He⁺ beside a point charge of −1 at a separation of 6, lowest π state: a two-sided bound from Temple's inequality, and the terms that raise the lower bound

An electron moves around two fixed point charges on the z axis: A, of charge 2, at z = −3, and B, of charge −1, at z = 3. Its distances are a from A and b from B. E is the lowest level with angular momentum 1 about the z axis. In atomic units, without the constant Coulomb energy between A and B,
  H = −∇²/2 + V, with V = 1/b − 2/a.
The task is to bound E from both sides, without a basis set. Proved bounds are rounded outwards at each step, starting from unrounded values. The window and the final percentages come from the printed energies, and a number after “at most” is rounded up.

The configurations are |a − b| ≤ 6 ≤ a + b. Let c = (a² + b² − 36)/(2ab), the cosine of the angle between the directions to A and B. The lowest state is unique and has no nodes beyond those that its symmetry forces, so it is χ times a function of a and b, where χ = x + iy. As ∇²χ = 0, ∇²(χf) = χΔf, where Δf = ∇²f + 2∇χ·∇f/χ. Then
  |∇a|² = 1, |∇b|² = 1, ∇a·∇b = c, Δa = 4/a, Δb = 4/b.

Let E₁ be the next level among states of this form, or the start of their continuum if there is none. On these states (H − E)(H − E₁) ≥ 0, as no level lies between. For a trial state with mean ⟨H⟩ < E₁ and variance σ² = ⟨H²⟩ − ⟨H⟩², that gives
  ⟨H⟩ − σ²/(E₁ − ⟨H⟩) ≤ E ≤ ⟨H⟩ (Temple's inequality).
E₁ may be replaced by a proved lower bound that is still above ⟨H⟩, but not by a variational estimate, which is too high. So first bound E₁ from below.

Leaving out the nonnegative term 1/b can only lower each level. What is left is K = −∇²/2 − 2/a. This is hydrogen-like, with levels −2/n², and among all states with this angular momentum about the axis there is one with n = 2 below those with n = 3. This proves E₁ ≥ −2/9 ≥ −0.223.

So use E₁ ≥ −0.223. Now take ψ = χP exp(−S). For any function g,
  H(χg exp(−S)) = χ(Wg + ∇S·∇g − Δg/2) exp(−S), with W = V + ΔS/2 − |∇S|²/2.
The variance is the mean square of Hψ/ψ − ⟨H⟩, the deviation of the local energy. Each round shows how much of it lies in a few regions, but chooses its term by scanning a fixed list of 17 terms for P and 3 for S, with S limited to three terms in all. A constant in a denominator is tried at two values, and the better is used. Terms are ranked by the lower bound that they give. The best term, one of the next four, the one with the lowest ⟨H⟩ and a few drawn at random are shortlisted and optimized more thoroughly, and the best of them is kept. A large variational calculation, which is no part of the proof, is done first to set the regions and the constants, to measure gains and to judge when to stop.
The tables below are only computed. Those of the shortlists use unrounded values, and leave out near-ties with the best. For each state that is kept, P is optimized again after S is rounded, and ⟨H⟩ and σ² are enclosed by quadrature with rigorous error bounds.

Start with S = 1.004a − 0.06b and P = 1. The local energy is
  W = 0.008/a + 0.88/b − 0.505808 + 0.06024c,
so its mean and variance follow from those of its terms, which are shown rounded:
  term | mean | covariances with the terms so far
  1/a | 0.490913 | 0.08167
  1/b | 0.1555154 | 0.001749, 0.0009246
  c | 0.369553 | −0.0334, −0.01066, 0.1584
Then ⟨H⟩ ≈ −0.342765 and σ² ≤ 1.59×10⁻⁴. Temple's correction is at most 1.59×10⁻⁴/0.119 ≤ 0.00134, which proves −0.34411 ≤ E ≤ −0.34276.

Round 1. Of four regions, which may overlap, those with the most variance are:
  region | probability | share of σ² | mean deviation there
  a < 1.2 | 9% | 16% | within ±0.0005
  a > 4 | 11% | 45% | −0.004
  c < −0.3 | 7% | 33% | −0.004
With S = αa + βb, some shortlisted terms for P have these values of ∇S·∇g − Δg/2:
  g = b: −2/b + β + αc
  g = 1/(3 + b)²: 4/(b(3 + b)³) − 2β/(3 + b)³ − 2αc/(3 + b)³ − 3/(3 + b)⁴
  g = 1/(3 + b)³: 6/(b(3 + b)⁴) − 3β/(3 + b)⁴ − 3αc/(3 + b)⁴ − 6/(3 + b)⁵
  g = (a − b)³: −6(a − b)²/a + 6(a − b)²/b + 6(a − b)(c − 1) + 3α(1 − c)(a − b)² + 3β(a − b)²(c − 1)
  g = ab: −2a/b − 2b/a − c + αb + βa + αac + βbc
With all the parameters optimized again for each shortlisted term:
  term | its coefficient | ⟨H⟩ | σ² | lower bound
  b in P | 0.12 | −0.3427061 | 1.61×10⁻⁴ | −0.34405
  (a − b)² in S | 0.0049 | −0.3429063 | 5.01×10⁻⁵ | −0.343324
  1/(3 + b)² in P | −6.1 | −0.3427175 | 1.47×10⁻⁴ | −0.343944
  1/(3 + b)³ in P | −26 | −0.3427331 | 1.42×10⁻⁴ | −0.343919
  (a − b)³ in P | 0.00035 | −0.3428788 | 7.58×10⁻⁵ | −0.343511
  ab in P | 0.017 | −0.3429921 | 2.26×10⁻⁵ | −0.343180
Keep ab in P. Rounded, S = 1.094a − 0.037b and P = 1 + 0.0167ab.
Then ⟨H⟩ ≈ −0.3429932 and σ² ≤ 2.25×10⁻⁵. Temple's correction is at most 2.25×10⁻⁵/0.119 ≤ 1.90×10⁻⁴, which proves −0.343184 ≤ E ≤ −0.342993.

Round 2. Of four regions, which may overlap, those with the most variance are:
  region | probability | share of σ² | mean deviation there
  b < 2 | under 0.5% | 9% | 0.22
  a > 4 | 11% | 57% | −0.003
  c < −0.3 | 7% | 23% | 0.0016
With S = αa + βb, some shortlisted terms for P have these values of ∇S·∇g − Δg/2:
  g = b(a − b)²: −2a²/b + 10a + 4b²/a − 14b − 2ac + 4bc + 2αab − 2αb² + βa² − 4βab + 3βb² + αa²c − 4αabc + 3αb²c + 2βabc − 2βb²c
  g = b²: −5 + 2βb + 2αbc
  g = a²: −5 + 2αa + 2βac
  g = a: −2/a + α + βc
With all the parameters optimized again for each shortlisted term:
  term | its coefficient | ⟨H⟩ | σ² | lower bound
  b in P | −0.013 | −0.3430011 | 2.09×10⁻⁵ | −0.343175
  b(a − b)² in P | −0.00019 | −0.3430109 | 1.60×10⁻⁵ | −0.343144
  b² in P | −0.0030 | −0.3430189 | 1.19×10⁻⁵ | −0.343118
  (a − b)/(a + b) in P | −0.056 | −0.3430090 | 1.60×10⁻⁵ | −0.343143
  (a − b)² in S | 0.0026 | −0.3430141 | 1.10×10⁻⁵ | −0.343106
  a² in P | 0.0017 | −0.3429950 | 2.16×10⁻⁵ | −0.343175
  a in P | −0.031 | −0.3430133 | 1.45×10⁻⁵ | −0.343134
Keep (a − b)² in S, although b² in P gives a lower ⟨H⟩. Rounded, S = 1.083a − 0.07b + 0.0028(a − b)² and P = 1 + 0.0094ab.
Then ⟨H⟩ ≈ −0.34301303 and σ² ≤ 1.13×10⁻⁵. Temple's correction is at most 1.13×10⁻⁵/0.120 ≤ 9.42×10⁻⁵, which proves −0.3431073 ≤ E ≤ −0.3430130.

Round 3. Of four regions, which may overlap, those with the most variance are:
  region | probability | share of σ² | mean deviation there
  a < 1.2 | 9% | 14% | 0.0007
  a > 4 | 11% | 55% | −0.0037
  c < −0.3 | 7% | 18% | −0.0010
With S = αa + βb + γ(a − b)², some shortlisted terms for P have these values of ∇S·∇g − Δg/2:
  g = a: −2/a + α + 2γ(1 − c)(a − b) + βc
  g = 1/(5 + a + b): 2/(a(5 + a + b)²) + 2/(b(5 + a + b)²) − α(1 + c)/(5 + a + b)² − β(1 + c)/(5 + a + b)² − 2(1 + c)/(5 + a + b)³
  g = 1/(5 + a): 2/(a(5 + a)²) − α/(5 + a)² + 2γ(a − b)(c − 1)/(5 + a)² − βc/(5 + a)² − 1/(5 + a)³
  g = (a + b)³: −6(a + b)²/a − 6(a + b)²/b − 6(1 + c)(a + b) + 3α(1 + c)(a + b)² + 3β(1 + c)(a + b)²
  g = (a − b)³: −6(a − b)²/a + 6(a − b)²/b + 6(a − b)(c − 1) + 3α(1 − c)(a − b)² + 3β(a − b)²(c − 1) + 12γ(1 − c)(a − b)³
With all the parameters optimized again for each shortlisted term:
  term | its coefficient | ⟨H⟩ | σ² | lower bound
  a in P | −0.050 | −0.34302652 | 5.45×10⁻⁶ | −0.3430719
  1/(5 + a + b) in P | 7.2 | −0.34302817 | 5.40×10⁻⁶ | −0.3430732
  1/(5 + a) in P | 0.52 | −0.34302768 | 5.50×10⁻⁶ | −0.3430735
  (a + b)³ in P | 0.000049 | −0.34302602 | 6.75×10⁻⁶ | −0.3430823
  (a − b)³ in P | −0.00040 | −0.34302524 | 2.64×10⁻⁶ | −0.3430472
Keep (a − b)³ in P, although 1/(5 + a + b) in P gives a lower ⟨H⟩. Rounded, S = 1.105a − 0.07b + 0.0058(a − b)² and P = 1 + 0.0135ab − 0.0004(a − b)³.
Then ⟨H⟩ ≈ −0.34302448 and σ² ≤ 2.75×10⁻⁶. Temple's correction is at most 2.75×10⁻⁶/0.120 ≤ 2.30×10⁻⁵, which proves −0.3430475 ≤ E ≤ −0.3430244.

Round 4. Of four regions, which may overlap, those with the most variance are:
  region | probability | share of σ² | mean deviation there
  a < 1.2 | 9% | 8% | −0.0001
  a > 4 | 11% | 75% | −0.0030
  c < −0.3 | 7% | 7% | within ±0.00005
With S = αa + βb + γ(a − b)², some shortlisted terms for P have these values of ∇S·∇g − Δg/2:
  g = b: −2/b + β + 2γ(a − b)(c − 1) + αc
  g = 1/(10 + b): 2/(b(10 + b)²) − β/(10 + b)² + 2γ(1 − c)(a − b)/(10 + b)² − αc/(10 + b)² − 1/(10 + b)³
With all the parameters optimized again for each shortlisted term:
  term | its coefficient | ⟨H⟩ | σ² | lower bound
  1/(5 + a) in P | 0.24 | −0.343030519 | 1.28×10⁻⁶ | −0.34304120
  b in P | −0.020 | −0.343031997 | 9.92×10⁻⁷ | −0.34304026
  1/(5 + a + b) in P | 4.0 | −0.343033138 | 3.93×10⁻⁷ | −0.34303642
  1/(10 + b) in P | 3.0 | −0.343030234 | 1.51×10⁻⁶ | −0.34304279
  (a − b)/(a + b) in P | −0.023 | −0.343029616 | 1.47×10⁻⁶ | −0.34304183
Keep 1/(5 + a + b) in P. Rounded, S = 1.055a − 0.12b + 0.008(a − b)² and P = 1 + 0.0044ab − 0.0005(a − b)³ + 3.95/(5 + a + b).
Then ⟨H⟩ ≈ −0.343033137 and σ² ≤ 3.97×10⁻⁷. Temple's correction is at most 3.97×10⁻⁷/0.120 ≤ 3.31×10⁻⁶, which proves −0.34303645 ≤ E ≤ −0.34303313.

Round 5. Of four regions, which may overlap, those with the most variance are:
  region | probability | share of σ² | mean deviation there
  b < 2 | under 0.5% | 37% | 0.059
  a > 4 | 12% | 66% | 0.0001
  c < −0.3 | 7% | 28% | 0.0001
With S = αa + βb + γ(a − b)², some shortlisted terms for P have these values of ∇S·∇g − Δg/2:
  g = 1/(a + b): 2/(a(a + b)²) + 2/(b(a + b)²) − α(1 + c)/(a + b)² − β(1 + c)/(a + b)² − 2(1 + c)/(a + b)³
  g = 1/(3 + b)²: 4/(b(3 + b)³) − 2β/(3 + b)³ + 4γ(1 − c)(a − b)/(3 + b)³ − 2αc/(3 + b)³ − 3/(3 + b)⁴
  g = b²: −5 + 2βb + 4γb(a − b)(c − 1) + 2αbc
  g = (a + b)²: −4(a + b)/a − 4(a + b)/b − 2(1 + c) + 2α(1 + c)(a + b) + 2β(1 + c)(a + b)
  g = (a − b)⁶: −12(a − b)⁵/a + 12(a − b)⁵/b + 30(a − b)⁴(c − 1) + 6α(1 − c)(a − b)⁵ + 6β(a − b)⁵(c − 1) + 24γ(1 − c)(a − b)⁶
With all the parameters optimized again for each shortlisted term:
  term | its coefficient | ⟨H⟩ | σ² | lower bound
  1/(a + b) in P | 0.17 | −0.343033171 | 3.75×10⁻⁷ | −0.34303630
  1/(3 + b)² in P | −1.2 | −0.343033142 | 3.50×10⁻⁷ | −0.34303606
  b² in P | no gain (meaning under about 1% of what is left to gain)
  (a + b)² in P | 0.0030 | −0.343033091 | 3.09×10⁻⁷ | −0.34303567
  (a − b)⁶ in P | −0.00000016 | −0.343033238 | 2.32×10⁻⁷ | −0.34303517
Keep (a − b)⁶ in P. Rounded, S = 1.06a − 0.116b + 0.0084(a − b)² and P = 1 + 0.0052ab − 0.000626(a − b)³ + 3.4/(5 + a + b) − 0.000000166(a − b)⁶.
Then ⟨H⟩ ≈ −0.343033200 and σ² ≤ 2.43×10⁻⁷. Temple's correction is at most 2.43×10⁻⁷/0.120 ≤ 2.03×10⁻⁶, which proves −0.34303524 ≤ E ≤ −0.34303320.
Only five rounds were planned, so stop here.

The window is 2.0×10⁻⁶ wide, at most 6.0×10⁻⁶ of the binding energy below the continuum for this symmetry at 0. The large variational calculation gives E ≈ −0.34303344 and E₁ ≤ −0.115 (computed). So 88% of the window lies below E, and a better bound on E₁ could cut Temple's correction by at most 48%.